Lowest subband of a wire of L-shaped section with 150 meV barriers

In this cross-section the outer rectangles reach to infinity. The inner columns are 4 and 6 nm wide, and the inner rows, from the top, 5 and 5 nm high.

  1    2    3    4
  5   [6]   7    8
  9  [10] [11]  12
 13   14   15   16

Brackets mark the well material, with V = 0 and effective mass m = 0.067. Elsewhere V = 150 meV and m = 0.084. Bound the lowest level E of −∇·c∇ + V in the plane, where c = (38.1/m) meV·nm². Where is the coarse lower bound's slack?

Bounds are rounded outwards (lower ones down, upper ones up). Gaps come from the printed bounds.

In meV and nm, c = 568.7 in the well and 453.6 outside. Motion along any one column or row costs at least that line's one-dimensional lowest level ε.

line | well widths | ε ≥
column 1, 5, 9, 13 | no well | 150
column 2, 6, 10, 14 | 10 nm | 26.9
column 3, 7, 11, 15 | 5 nm | 61.3
column 4, 8, 12, 16 | no well | 150
row 1, 2, 3, 4 | no well | 150
row 5, 6, 7, 8 | 4 nm | 75.2
row 9, 10, 11, 12 | 10 nm | 26.9
row 13, 14, 15, 16 | no well | 150

With ε as the potential along the other axis, and the smaller c throughout, the adiabatic bound is E ≥ 68.0 by columns and 67.2 by rows. Hard walls around a 10×5 nm rectangle give E ≤ 568.7×π²/20 ≤ 280.7, too high to show binding.

Hersch's method gives each shared border its own number p, and adds p∫ψ² over that border to the energy on one side and −p∫ψ² on the other, which changes nothing in total. Each rectangle then separates into intervals with these Robin coefficients at their ends (c∂ψ/∂n + pψ = 0), and E is at least the lowest rectangle's level. The table gives each interval's two coefficients and its ground state, with rounded constants and coordinates measured within the rectangle, and adds up the exact levels, each rounded down.

rectangle | x ends: ground state | y ends: ground state | level ≥
1 | (open, −114): exp(0.251x) | (−146, open): exp(−0.322y) | 150 − 28.7 − 47.0 = 74.3
2 | (114, 112): cos(0.326x − 0.66) | (−236, open): exp(−0.520y) | 150 + 48.2 − 122.8 = 75.4
3 | (−112, 114): sinh(0.247(6−x) + 2.3) | (−148, open): exp(−0.326y) | 150 − 27.7 − 48.3 = 74.0
4 | (−114, open): exp(−0.251x) | (−146, open): exp(−0.322y) | 150 − 28.7 − 47.0 = 74.3
5 | (open, −202): exp(0.445x) | (−16, 146): sin(0.175(5−y) + 0.50) | 150 − 90.0 + 13.8 = 73.8
6 | (202, 110): cos(0.335x − 0.82) | (−50, 236): sin(0.136(5−y) + 0.32) | 63.7 + 10.5 = 74.2
7 | (−110, 132): sinh(0.240(6−x) + 1.2) | (−150, 148): cosh(0.331(5−y) + 2.5) | 150 − 26.2 − 49.7 = 74.1
8 | (−132, open): exp(−0.291x) | (−130, 146): sinh(0.285(5−y) + 1.4) | 150 − 38.5 − 36.8 = 74.7
9 | (open, −210): exp(0.463x) | (130, 16): cos(0.217y − 0.92) | 150 − 97.3 + 21.3 = 74.0
10 | (210, 6): cos(0.253x − 0.97) | (206, 50): cos(0.257y − 0.95) | 36.3 + 37.5 = 73.8
11 | (−6, 228): sin(0.181(6−x) + 0.42) | (204, 150): cos(0.312y − 0.86) | 18.6 + 55.2 = 73.8
12 | (−228, open): exp(−0.503x) | (118, 130): cos(0.297y − 0.72) | 150 − 114.7 + 40.0 = 75.3
13 | (open, −132): exp(0.291x) | (open, −130): exp(0.287y) | 150 − 38.5 − 37.3 = 74.2
14 | (132, −14): cos(0.203x − 0.96) | (open, −206): exp(0.454y) | 150 + 18.6 − 93.6 = 75.0
15 | (14, 142): sin(0.195(6−x) + 0.56) | (open, −204): exp(0.450y) | 150 + 17.2 − 91.8 = 75.4
16 | (−142, open): exp(−0.313x) | (open, −118): exp(0.260y) | 150 − 44.5 − 30.7 = 74.8

Hence E ≥ 73.8, set by rectangles 5, 10 and 11. Subdividing tightens this. Each row below uses the optimal p on its grid for the lower bound, and Rayleigh–Ritz with piecewise biquadratic functions for the upper one. Those end in exponential tails.

parts per inner side | per open side | numbers p | lower | upper | gap/upper | time
1 | 1 | 24 | 74.12 | 75.37 | 1.7% | 10 ms
2 | 2 | 112 | 74.62 | 74.98 | 0.48% | 30 ms
4 | 4 | 480 | 74.825 | 74.919 | 0.13% | 70 ms
8 | 8 | 1984 | 74.885 | 74.910 | 0.033% | 0.3 s
16 | 17 | 8580 | 74.9017 | 74.9076 | 0.0079% | 1.6 s

Against 74.9076, the adiabatic 68.0 is 9.2% too low, Hersch's 73.8 is 1.5% too low, and the hard-wall value is 3.75 times as high.

With undivided rectangles, the best p makes all 16 levels equal, and their Lagrange multipliers act as probabilities. On the best trial state the 16 inequalities have a total slack of 74.9076 − 74.12 ≈ 0.79. The shares, uncertified, are:

rectangle | multiplier | trial probability | slack
11 | 34.1% | 33.7% | 16.4%
10 | 26.7% | 27.5% | 13.8%
6 | 16.2% | 15.1% | 14.9%
7 | 7.0% | 7.7% | 38.0%
15 | 3.9% | 3.9% | 1.6%
9 | 3.1% | 3.3% | 0.7%
14 | 2.4% | 2.7% | 0.6%
5 | 2.5% | 2.3% | 1.5%
12 | 1.5% | 1.5% | 1.3%
2 | 0.8% | 0.7% | 1.0%
13 | 0.5% | 0.5% | 3.0%
8 | 0.3% | 0.3% | 2.2%
3 | 0.3% | 0.3% | 1.4%
16 | 0.4% | 0.3% | 2.1%
1 | 0.3% | 0.2% | 1.5%
4 | <0.1% | <0.1% | <0.1%